A nuclear rotor with two frozen quasiparticles at spin 9: bounds from sums of squares

A rigid core with rotational constants a_k = 2, 1, 6 carries a fixed angular momentum j = (9/2, 0, 11/2). Its energy is Σ a_k (S_k − j_k)², less the constant 222. On the 19 states of S = 9, with [S_x, S_y] = iS_z,
H = 2 S_x² + S_y² + 6 S_z² − 18 S_x − 66 S_z.
Bound the lowest eigenvalue E.

Bounds are rounded outwards (lower ones down, upper ones up). Gaps come from the printed numbers, unless stated otherwise.

A coherent state along the unit vector n has ⟨S_x²⟩ = 76.5 n_x² + 4.5, so ⟨H⟩ = 153 n_x² + 76.5 n_y² + 459 n_z² − 162 n_x − 594 n_z + 40.5. At n = (√0.4959, 0, 0.71), E ≤ −188.06. At the unrounded minimum the curvatures of ⟨H⟩/S are 8.431 and 59.50, so harmonic fluctuations would lower its −188.073 by (√59.50 − √8.431)²/4, to −193.857 (uncertified). With m the projection on the unrounded best n, the states m = 8 and 7 lie 34.0 and 70.9 above m = 9, and |⟨9|H|7⟩| ≈ 18.6. Mixing m ≥ 7 gives E ≤ −192.854, m ≥ 5 gives E ≤ −193.621, m ≥ 1 gives E ≤ −193.848 and m ≥ −7 gives E ≤ −193.849.

Berezin–Lieb. H is an integral over coherent-state projectors, which resolve the identity, of a function found by S_x → 10 n_x and S_x² → 10·10.5 n_x² − 5. So E is at least that function's minimum on the sphere. The function is 210 n_x² + 105 n_y² + 630 n_z² − 180 n_x − 660 n_z − 45. Adding −94.5 (n² − 1) and completing squares, E ≥ −45 + 94.5 − 90²/115.5 − 330²/535.5 ≥ −224.00.

Real squares. Adding −0.74 times the Casimir S_x² + S_y² + S_z² = 90 gives H − 66.6 = 1.26 S_x² + 0.26 S_y² + 5.26 S_z² − 18 S_x − 66 S_z. Completing each square, E ≥ 66.6 − 9²/1.26 − 33²/5.26 ≥ −204.72. Equality would need the sharp values S_x ≈ 7.14, S_y = 0 and S_z ≈ 6.27, against ΔS_y ΔS_z ≥ |⟨S_x⟩|/2 ≈ 3.57.

Complex squares are positive too, and bring in the commutators:
A = 1.36 S_x + 0.31 iS_y − 8.38, A†A = 1.8496 S_x² + 0.0961 S_y² − 22.7936 S_x − 0.4216 S_z + 70.2244,
B = 5.36 S_z − 1.24 iS_y − 32.845, B†B = 1.5376 S_y² + 28.7296 S_z² − 6.6464 S_x − 352.0984 S_z + 1078.794025.
With −0.64 times the Casimir,
H − 57.6 = 1.36 S_x² + 0.36 S_y² + 5.36 S_z² − 18 S_x − 66 S_z = A†A/1.36 + B†B/5.36 + r S_y² − 8.38²/1.36 − 32.845²/5.36,
where r = 0.36 − 0.31²/1.36 − 1.24²/5.36 ≈ 0.0025 > 0. So E ≥ 57.6 − 8.38²/1.36 − 32.845²/5.36 ≥ −195.31.

Diagonalization gives E ≤ −193.84951, which is about 5.78 below the best coherent state's −188.073. Gaps are shares of that 5.78. The ground state's unrounded moments give ⟨A†A/1.36⟩ ≈ 0.87, ⟨B†B/5.36⟩ ≈ 0.56 and ⟨r S_y²⟩ ≈ 0.026. The best sums of squares of polynomials of degree d in the spin give these bounds, beside the (uncertified) moments of their dual solutions. Each row has its own certificate, which isn't printed, so d = 1 can beat the rounded squares above.
d | operators | E ≥ | gap | ⟨S_x²⟩ | ⟨S_y²⟩ | ⟨S_z²⟩ | ⟨S_x⟩ | ⟨S_z⟩ | time
1 | 4 | −195.26990 | 25% | 38.53 | 13.24 | 38.23 | 6.15 | 6.12 | 20 ms
2 | 9 | −193.84953 | 0.00035% | 40.70 | 10.34 | 38.96 | 6.26 | 6.16 | 50 ms
exact | – | −193.84952 | – | 40.70 | 10.34 | 38.96 | 6.26 | 6.16 | –

For other spins, with the linear terms multiplied by S/9, the energy, that scale and each method's gap are below. The row S = 9 uses the figures above, and the others unrounded ones.
S | E ≤ | scale | Berezin–Lieb | real squares | d = 1 | d = 2
2 | −6.19 | 0.611 | 1547% | 418% | 155% | ≤0.01%
9/2 | −43.85 | 2.39 | 685% | 233% | 50% | 0.012%
9 | −193.84 | 5.78 | 522% | 188% | 25% | 0.00035%
18 | −810.40 | 12.8 | 454% | 167% | 13% | ≤0.01%
36 | −3309.08 | 27.0 | 420% | 155% | 6.5% | ≤0.01%